The band edge of a layered potential

(a) A particle on the line has H = −d²/dx² + V (ħ²/2m = 1). V is periodic, and each period has layers of widths w = (1/2, 1/2, 1, 1/2, 1/2) and heights h = (0, 2, 1, 16, 1). Enclose the bottom E₀ of the spectrum.
(b) As in (a), with h = (0, 2, 1, 16, 3).
(c) As in (a), with h = (0, 2, 1, 16, 8).

Bounds are rounded outwards (lower ones down, upper ones up), the free gap is rounded down, and the rank-one test's sum is rounded up. Percentages come from the rounded numbers as printed.

(a) The bottom belongs to a periodic function, and H ≥ V + W′ − W² for any W. The mean of V is μ = (1 + 1 + 8 + 1/2)/3 = 7/2, an upper bound. With W′ = μ − V, W passes the interfaces at 0, 7/4, 5/2, 5, −5/4, 0 plus a constant, so centring it gives E₀ ≥ 7/2 − (25/8)² = −401/64 > −6.266, no better than min V.

On one period −d²/dx² ≥ Δ(1 − |1⟩⟨1|), with Δ ≤ 4π²/(Σw)², the free gap, and |1⟩ the normalized constant. By Cauchy–Schwarz, H ≥ E if E < Δ and Σw/(h + Δ − E) ≤ Σw/Δ. Here 4π²/9 > 13/3 = Δ, and E = 7/5 passes the rank-one test: 15/88 + 15/148 + 15/59 + 15/568 + 15/118 ≤ 0.68 ≤ 9/13. So E₀ ≥ 7/5 = 1.4.

For an upper bound let g be periodic with mean zero and g″ = V − μ, so that ∫Vg = −∫g′². At depth t in each layer, the first-order correction is
  g = 7/24 + 47t/24 − 7t²/4: ∫g′² = 823/1152, ∫g² = 29671/138240
  g = 5/6 + 5t/24 − 3t²/4: ∫g′² = 43/1152, ∫g² = 46861/138240
  g = 3/4 − 13t/24 − 5t²/4: ∫g′² = 2149/576, ∫g² = 121/432
  g = −25/24 − 73t/24 + 25t²/4: ∫g′² = 1879/1152, ∫g² = 22883/27648
  g = −1 + 77t/24 − 5t²/4: ∫g′² = 3919/1152, ∫g² = 3191/27648
In all ∫g′² = 609/64, ∫g² = 40937/23040 and ∫(V − μ)g² = 583/72. So 1 + (1/2)g gives E₀ ≤ 7/2 + (−1827/256 + 583/288)/(3 + 40937/92160) < 2.016.

So 1.400 ≤ E₀ ≤ 2.016, a gap of 41% of the depth below V's mean (1.51). Numerically (uncertified) E₀ ≈ 1.9946. On the same scale the lower bounds −6.266 and 1.400 miss it by 547% and 39%, and the upper bounds 3.500 and 2.016 by 100% and 1.4%.

(b) The mean of V is μ = (1 + 1 + 8 + 3/2)/3 = 23/6, an upper bound. With W′ = μ − V, W passes the interfaces at 0, 23/12, 17/6, 17/3, −5/12, 0 plus a constant, so centring it gives E₀ ≥ 23/6 − (73/24)² = −3121/576 > −5.42, no better than min V.

Here 4π²/9 > 13/3 = Δ, and E = 5/3 passes the rank-one test: 3/16 + 3/28 + 3/11 + 3/112 + 3/34 ≤ 0.6824 ≤ 9/13. So E₀ ≥ 5/3 > 1.66.

At depth t in each layer, the first-order correction is
  g = 11/72 + 19t/8 − 23t²/12: ∫g′² = 3997/3456, ∫g² = 26779/138240
  g = 31/36 + 11t/24 − 11t²/12: ∫g′² = 121/3456, ∫g² = 55921/138240
  g = 31/36 − 11t/24 − 17t²/12: ∫g′² = 7231/1728, ∫g² = 89/270
  g = −73/72 − 79t/24 + 73t²/12: ∫g′² = 5437/3456, ∫g² = 13691/15360
  g = −41/36 + 67t/24 − 5t²/12: ∫g′² = 11557/3456, ∫g² = 5051/27648
In all ∫g′² = 5929/576, ∫g² = 138371/69120 and ∫(V − μ)g² = 214469/25920. So 1 + (1/2)g gives E₀ ≤ 23/6 + (−5929/768 + 214469/103680)/(3 + 138371/276480) < 2.22.

So 1.66 ≤ E₀ ≤ 2.22, a gap of 34% of the depth below V's mean (1.63). Numerically (uncertified) E₀ ≈ 2.201. On the same scale the lower bounds −5.42 and 1.66 miss it by 468% and 33%, and the upper bounds 3.84 and 2.22 by 101% and 1.2%.

(c) The mean of V is μ = (1 + 1 + 8 + 4)/3 = 14/3, an upper bound. With W′ = μ − V, W passes the interfaces at 0, 7/3, 11/3, 22/3, 5/3, 0 plus a constant, so centring it gives E₀ ≥ 14/3 − (11/3)² = −79/9 > −8.778, no better than min V.

Here 4π²/9 > 13/3 = Δ, and E = 9/5 passes the rank-one test: 15/76 + 15/136 + 15/53 + 15/556 + 15/316 ≤ 0.666 ≤ 9/13. So E₀ ≥ 9/5 = 1.8.

At depth t in each layer, the first-order correction is
  g = −7/36 + 41t/12 − 7t²/3: ∫g′² = 2383/864, ∫g² = 1399/8640
  g = 67/72 + 13t/12 − 4t²/3: ∫g′² = 139/864, ∫g² = 10307/17280
  g = 41/36 − t/4 − 11t²/6: ∫g′² = 2359/432, ∫g² = 293/540
  g = −17/18 − 47t/12 + 17t²/3: ∫g′² = 1663/864, ∫g² = 4627/4320
  g = −107/72 + 7t/4 + 5t²/3: ∫g′² = 2983/864, ∫g² = 209/432
In all ∫g′² = 1981/144, ∫g² = 49349/17280 and ∫(V − μ)g² = 122027/12960. So 1 + (1/2)g gives E₀ ≤ 14/3 + (−1981/192 + 122027/51840)/(3 + 49349/69120) < 2.523.

So 1.800 ≤ E₀ ≤ 2.523, a gap of 33% of the depth below V's mean (2.17). Numerically (uncertified) E₀ ≈ 2.4929. On the same scale the lower bounds −8.778 and 1.800 miss it by 519% and 32%, and the upper bounds 4.667 and 2.523 by 100% and 1.4%.